Consistent marginals for the antiferromagnetic Ising chain in a tilted field

Each site n ∈ ℤ has a spin ½, with Pauli matrices Xₙ, Yₙ, Zₙ, and

H = Σₙ [XₙXₙ₊₁ − Zₙ − 2 Xₙ].

Bound the ground-state energy per site, e, by requiring a cluster's density matrix to look translation invariant.

Gaps and percentages come from the printed, rounded numbers, unless stated otherwise.

On sites 1, 2, 3, sharing each term equally among its copies gives

K = (1/2) (X₁X₂ + X₂X₃) − (1/3) (Z₁ + Z₂ + Z₃) − (2/3) (X₁ + X₂ + X₃),

whose translates add up to H. The lowest of the 8 levels of K is −1.9356. So e ≥ −1.936 (bounds are verified and rounded outwards). Averaged over translations, the true state has the same reduced density matrix (marginal) on sites 1, 2 and on 2, 3, and minimizing ⟨K⟩ under that condition raises the bound to −1.724. To see what matters, each row below requires one more operator to have the same mean on all its copies in the cluster. Each was picked for its gain and simplicity, from up to 13 tried at that step.

operator | copies' means in the previous optimal density matrix | e ≥ | part of the full gain so far
Xₙ | 0.90, −0.53, 0.90 | −1.741 | 92%
Zₙ | 0.817, 0.764, 0.817 | −1.724 | 100%

The multipliers of these conditions add terms that cancel between translates. Rounded, they give the certificate

K′ = 0.5 X₁X₂ + 0.5 X₂X₃ − 0.1 Z₁ − 0.8 Z₂ − 0.1 Z₃ − 0.4 X₁ − 1.2 X₂ − 0.4 X₃.

The lowest of the 8 levels of K′ is −1.72501. So e ≥ −1.726. The last row's −1.724 uses the multipliers before rounding, in a separate certificate.

On sites 1…4, equal shares give −1.8025, and equal marginals on 1, 2, 3 and on 2, 3, 4 give −1.7146.

operator | copies' means in the previous optimal density matrix | e ≥ | part of the full gain so far | lost if only this row is dropped (from unrounded values)
Xₙ | 0.76, 0.23, 0.23, 0.76 | −1.7315 | 81% | 30%
Zₙ | 0.820, 0.772, 0.772, 0.820 | −1.7186 | 95% | 19%
XₙXₙ₊₁ | 0.063, 0.110, 0.063 | −1.7148 | 99.8% | 4%

Rounded, the multipliers of these conditions give

K″ = 0.24 X₁X₂ + 0.52 X₂X₃ + 0.24 X₃X₄ − 0.02 Z₁ − 0.48 Z₂ − 0.48 Z₃ − 0.02 Z₄ − 0.18 X₁ − 0.82 X₂ − 0.82 X₃ − 0.18 X₄.

The lowest of the 16 levels of K″ is −1.71552. So e ≥ −1.7156. The last row's −1.7148 uses the multipliers before rounding, and the full −1.7146 uses all the conditions, in separate certificates.

Matrix-product states of bond dimension χ give e ≤ −1.711894 (χ = 2) and −1.711903 (χ = 4 to 32). The best product state found has −1.640314, so the correlation energy is about 0.071589. The table's three lower bounds impose no condition, equal means for the terms of H, and equal marginals. The gap from the third to −1.711903 is given relative to the correlation energy.

cluster | states | no condition | terms of H | marginals | gap | time
1, 2 | 4 | −1.762 | −1.762 | −1.762 | 70% | 0.3 s
1, 2, 3 | 8 | −1.936 | −1.724 | −1.724 | 17% | 0.01 s
1…4 | 16 | −1.8025 | −1.7148 | −1.7146 | 3.8% | 0.02 s
1…5 | 32 | −1.801 | −1.71288 | −1.71231 | 0.57% | 0.03 s
1…6 | 64 | −1.774 | −1.71225 | −1.71215 | 0.35% | 0.1 s
1…7 | 128 | −1.766 | −1.71208 | −1.711943 | 0.056% | 2 s

Hence −1.711943 ≤ e ≤ −1.711903. The lower bound comes from the marginals on sites 1…7, by a separate certificate that is not printed. On sites 1…7, operators outside H close 77% of the gap left at −1.71208.

uncertified mean | optimum on 3 spins | on 7 | trial state
XₙXₙ₊₁ | 0.047 | 0.110 | 0.110
Zₙ | 0.791 | 0.792 | 0.792
Xₙ | 0.490 | 0.515 | 0.515

The optimum has entropy under 0.01 bits on sites 1, 2, 3 but 0.22 on 1, 2, a drop that no translation-invariant state can have. On 1…7 the drop is 0.062 bits.

With coefficient g on O = Xₙ, equal marginals within sites 1…6 and freshly optimized trial states with χ ≤ 16 give:

g | e ≥ | e ≤ | product state | gap | ⟨O⟩ at the optimum | in the trial state
−0.5 | −1.306 | −1.292 | −1.263 | 48% | 0.075 | 0.081
−1 | −1.3687 | −1.3607 | −1.3090 | 15% | 0.184 | 0.198
−2 | −1.71215 | −1.711903 | −1.640314 | 0.35% | 0.514 | 0.515
−3 | −2.374402 | −2.374400 | −2.360330 | 0.014% | 0.785 | 0.785
−4 | −3.228952 | −3.228951 | −3.226515 | 0.041% | 0.905 | 0.905